Bose–Hubbard model on the chain with third neighbours at filling 1

Each site of the infinite chain with third neighbours (short bonds join i to i + 1, and long bonds i to i + 3) holds any number of bosons, n = b†b. A site has 2 short bonds and 2 long bonds.
H = −Σ_short K_ij − ¼ Σ_long K_ij + Σ u_i, with K_ij = b_i†b_j + h.c. and u = 3n(n − 1).
Bound e, the lowest energy per site at mean density ⟨n⟩ = 1.

Bounds and percentage ranges are rounded outwards (lower ends down, upper ends up). Gaps and other percentages come from the printed numbers.

Anderson's bound writes H as a sum of overlapping cluster Hamiltonians h, each at least its lowest level. Single bonds need no chemical potential here. Each h conserves N = Σ n, so small N can be diagonalized (levels at or near the minimum are rounded down, to certified floors). For the tail of large N, h is bounded by a sum of one-site floors, since ±K_ij ≤ n_i + n_j.
A short bond has h = −K₁₂ + 0.4(u₁ + u₂). On |1, 1⟩, |2, 0⟩ (symmetrized) it is [0, −2; −2, 2.4]. For N = 0…2 the lowest levels are 0, −1, −1.1324. For whole n the floor is 1.2n² − 2.2n ≥ n − 2 on each end, so h ≥ N − 4, which is at least −1 from N = 3 on.
A long bond has 1/4 times the h of a short bond.
So e ≥ −1.1324 − 0.2831 ≥ −1.416.

For the star of bonds around a site, let h be 0.61u − 1.04n at the centre, plus the mean of 0.34u − 0.32n − K over its 2 short neighbours, plus the mean of 0.05u + 0.04n − 0.25K over its 2 long neighbours. For N = 0…8 the lowest levels are 0, −1.449, −2.005, −2.265, −2.334, −2.3421, −2.275, −2.142, −1.942, and none is below −1.677 from there to N = 11. For whole n the floor is 1.83n² − 4.12n ≥ 0.36n − 2.65 on the centre, 0.51n² − 1.17n ≥ 0.36n − 1.02 on each of 2 tips and 0.075n² − 0.18n ≥ 0.36n − 0.96 on each of 2 tips, so h ≥ 0.36N − 6.61, which is at least −2.29 from N = 12 on. The stars add up to H with u replaced by u − 1.32n, so e ≥ 1.32 − 2.3421 ≥ −1.023.

Trial states bound e from above. The best Gutzwiller product of one-site states that was found has probabilities P(0), P(1), … ≈ 0.174, 0.659, 0.159, 0.008, <0.001, … with |⟨b⟩| = 0.86. From its unrounded amplitudes, on-site energy 1.0945 and hopping −1.8437 give e ≤ −0.749. Products of clusters of 2 sites, holding 1/2 of the short bonds, give −0.795. Matrix-product states of bond dimension 2, 4, 8 and 12 give −0.860, −0.888, −0.895 and −0.896.

In the table, a cluster's bonds first have equal weights within a class, each with its share of its ends. Then each u, n and bond gets its own weight. The chemical potential is optimized for every entry. Sectors up to the listed N are certified one by one, on symmetric states, which hold the lowest level by Perron–Frobenius. Two 4-rings on one bond include any other bond among their sites. A double star is a bond and every bond that touches it. 'With all neighbours' adds every adjacent site, and all bonds among them. An asterisk means that the tail's floor is reached, so a higher N could do better. Gaps from the reweighted bounds to −0.896 are relative to T = 1.87, the size of the hopping energy in the matrix-product state.
clusters | sites | N ≤ | states in the largest sector | e ≥ (equal) | e ≥ (reweighted) | gap | seconds
bonds | 2, 2 | 24 | 13 | −1.416 | −1.416 | 28% | 0.3
4-rings | 4, 4 | 8 | 85 | −1.106 | −1.087 | 10% | 0.4
4 consecutive sites | 4 | 8 | 85 | −1.088 | −1.087 | 10% | 0.2
stars | 5 | 11 | 448 | −1.041 | −1.022 | 6.7% | 0.8
5 consecutive sites | 5 | 9 | 365 | −1.025 | −1.018 | 6.5% | 0.3
two 4-rings on one bond | 6, 6 | 11 | 4368 | −1.014 | −0.985 | 4.8% | 16
6 consecutive sites | 6 | 11 | 2184 | −0.995 | −0.981 | 4.5% | 0.8
7 consecutive sites | 7 | 13 | 13608 | −0.975 | −0.958 | 3.3% | 4
double stars | 8, 8 | 17 | 58773 | −1.000 | −0.963* | 3.6% | 71
8 consecutive sites | 8 | 17 | 173052 | −0.962 | −0.944 | 2.6% | 110
bonds with all neighbours | 8, 8 | 14 | 58200 | −1.020* | −0.946* | 2.7% | 49

Once averaged over the lattice's symmetries, a state has the same ⟨n⟩, ⟨u⟩ and ⟨K⟩ throughout each class, and reweighting exploits that. The optimum of the equally weighted 8 consecutive sites has these uncertified averages:
part | averages | its best share of the class's u or K
α: 2 sites of degree 2 | ⟨n⟩ = 1.00, ⟨u⟩ = 0.83 | 0.04
β: 2 sites of degree 3 | ⟨n⟩ = 1.00, ⟨u⟩ = 0.95 | 0.16
γ: 2 sites of degree 4 | ⟨n⟩ = 1.00, ⟨u⟩ = 0.95 | 0.50
δ: 2 sites of degree 3 | ⟨n⟩ = 1.00, ⟨u⟩ = 0.93 | 0.30
2 short bonds α–β | ⟨K⟩ = 1.59 | 0.07
2 long bonds α–γ | ⟨K⟩ = 1.37 | 0.33
2 short bonds β–δ | ⟨K⟩ = 1.53 | 0.22
2 long bonds β–γ | ⟨K⟩ = 1.34 | 0.47
2 short bonds δ–γ | ⟨K⟩ = 1.53 | 0.43
1 long bond δ–δ | ⟨K⟩ = 1.35 | 0.20
1 short bond γ–γ | ⟨K⟩ = 1.52 | 0.28
After reweighting, ⟨u⟩ = 0.95 on sites, ⟨K⟩ = 1.54 on short bonds and ⟨K⟩ = 1.39 on long bonds. Leaving the weights of n, of u or of the bonds unoptimized gives −0.953, −0.961 or −0.960. With all weights free, also making equivalent sites agree on every P(n) up to n = 4 adds nothing visible. At the reweighted optimum (−0.944) the 8-site cluster has N = 8, and P(n) ≈ 0.153, 0.699, 0.143, 0.005, <0.001, … on a site of degree 4, against 0.156, 0.693, 0.146, 0.005, <0.001, … in the matrix-product state. Thus −0.944 ≤ e ≤ −0.896, and the Gutzwiller bound is too high by 7.8% to 11% of T.

With the hopping scaled by s, using reweighted 6 consecutive sites:
s | e ≥ | Gutzwiller e ≤ | its largest |⟨b⟩|
1/4 | −0.049 | 0.000 | 0
1/2 | −0.219 | −0.032 | 0.52
3/4 | −0.542 | −0.324 | 0.78
5/4 | −1.482 | −1.233 | 0.90
3/2 | −2.016 | −1.752 | 0.92
2 | −3.139 | −2.849 | 0.95
As e is concave in s, the true hopping energy at s = 1 is at least (−2.016 + 0.896)/0.5 = −2.24 and at most (−0.896 + 0.542)/0.25 = −1.416.